Lowest energy at 4 flux quanta per cell in an oblique lattice with plane group p2

A spinless charge in the infinite plane has H = (−i∇ − A)² + V, with

V = −0.1 C₁ + 0.2 C₂ + 0.2 C₃
C₁ = cos x
C₂ = cos y
C₃ = cos(x − y)

The coordinates are the phases bᵢ·r of the cell's reciprocal basis, so ∇² = ∂x² + 0.5∂x∂y + 1.5∂y², with energies in units of ħ²b₁²/2m. Reciprocal vectors G = (h, j) have integer entries, and |G|² = h² + 0.5hj + 1.5j². Lengths are in units of 1/b₁. The field B = curl A is uniform, and B times the cell's area is 2π × 4. Bound the bottom E₀ of the spectrum.

Bounds are rounded outwards (lower ones down, upper ones up) unless marked ≈, and the factors exp(−X/2) and √(1 − exp(−X)) below are rounded up. Percentages come from the printed numbers.

The cell's area is 4π²/√1.4375, so B ≈ 0.7632803, and without V the Landau levels are (2n + 1)B. Term by term, V ≥ v = −(0.1×1 + 0.2×1 + 0.2×1) = −0.5. Hence E₀ ≥ B + v ≥ 0.263. By the diamagnetic inequality, E₀ is also at least its value with no field, which plane waves put above −0.032. To mix the two, let K = (−i∇ − A)² ≥ B and write H = 0.8K + (0.2K + V). The bracket is at least the bottom of −0.2∇² + V, which plane waves put above −0.164. So E₀ ≥ 0.8B − 0.164 ≥ 0.446, better than either.

Let P project on the lowest Landau level. It turns a wave exp(iG·r) into exp(−X/2) times a unitary, with X = |G|²/2B. These are the waves of V and V²:

wave | G² | sum of coefficients' sizes ≤ | X | exp(−X/2) ≤
C₁ | 1 | 1 | 0.655 | 0.721
C₂ | 1.5 | 1 | 0.9826 | 0.612
C₃ | 2 | 1 | 1.31 | 0.520
C₄ = cos(x + y) | 3 | 1 | 1.965 | 0.375
C₅ = cos 2x | 4 | 1 | 2.62 | 0.270
C₆ = cos(2x − y) | 4.5 | 1 | 2.948 | 0.230
C₇ = cos(x − 2y) | 6 | 1 | 3.93 | 0.141
C₈ = cos 2y | 6 | 1 | 3.93 | 0.141
C₉ = cos(2x − 2y) | 8 | 1 | 5.24 | 0.073

So ‖PVP‖ ≤ 0.1×0.721 + 0.2×0.612 + 0.2×0.52 = 0.2985. Each wave leaks out of the level with amplitude √(1 − exp(−X)), so the squared coupling to higher levels is at most (0.1×0.694 + 0.2×0.791 + 0.2×0.855)² ≤ 0.159. It's also at most ‖PV²P‖, and
V² = 0.045 + 0.04 C₁ − 0.02 C₂ − 0.02 C₃ − 0.02 C₄ + 0.005 C₅ − 0.02 C₆ + 0.04 C₇ + 0.02 C₈ + 0.02 C₉
makes that at most 0.045 + 0.04×0.721 + 0.02×0.612 + 0.02×0.52 + 0.02×0.375 + 0.005×0.27 + 0.02×0.23 + 0.04×0.141 + 0.02×0.141 + 0.02×0.073 ≤ 0.120. The two blocks of H are at least B − 0.2985 ≥ 0.4647 and 3B + v ≥ 1.7898. The 2×2 matrix with that diagonal and squared coupling 0.12 gives E₀ ≥ 0.379, which is no improvement. From above, the level's Gaussian state damps each wave by exp(−X). Centred at (0, 1)π, where C₁ ≈ 1.00, C₂ ≈ −1.00 and C₃ ≈ −1.00, it gives E₀ ≤ 0.583.

The unitaries for (1, 0) and (0, 1) commute up to exp(±2πi × 1/4), so they reduce to 4×4 clock and shift matrices, times phases exp(iθ₁) and exp(iθ₂). Now let P keep N levels. At each θ, Ritz's method gives an upper bound. Any E < (2N + 1)B + v is a lower one if no eigenvalue falls below it on subtracting [PV²P − (PVP)²]/[(2N + 1)B + v − E] (Schur). The best state's energy is stationary in θ, so a grid of half-spacing δ misses it by at most ½Σ|V(G)|(|h| + |j|)²δ² ≈ 0.550δ², an allowance that the lower bounds include.

N | (2N + 1)B + v | E₀ ≥ | E₀ ≤ | width/(B − E₀) | allowance for θ | time
1 | 1.79 | 0.532 | 0.570 | 18% | 0.0010 | 0.3 s
2 | 3.32 | 0.5463 | 0.5534 | 3.3% | 0.00012 | 0.96 s
4 | 6.37 | 0.54783 | 0.54816 | 0.15% | 1.3×10⁻⁵ | 1.5 s
8 | 12.48 | 0.547869 | 0.547883 | 0.0065% | 1.3×10⁻⁵ | 2.4 s

So 0.547869 ≤ E₀ ≤ 0.547883, and the lattice lowers the energy by between 0.215397 and 0.215412. The lowest level's upper bound alone finds 90% of the proved 0.215397. At other fields:

flux quanta | B | E₀ | B − E₀
0 | 0 | [−0.032, −0.031] | [0.031, 0.032]
2 | 0.3816 | [0.245, 0.247] | [0.134, 0.137]
4 | 0.7632803 | [0.547869, 0.547883] | [0.215397, 0.215412]
8 | 1.5266 | [1.210, 1.212] | [0.314, 0.317]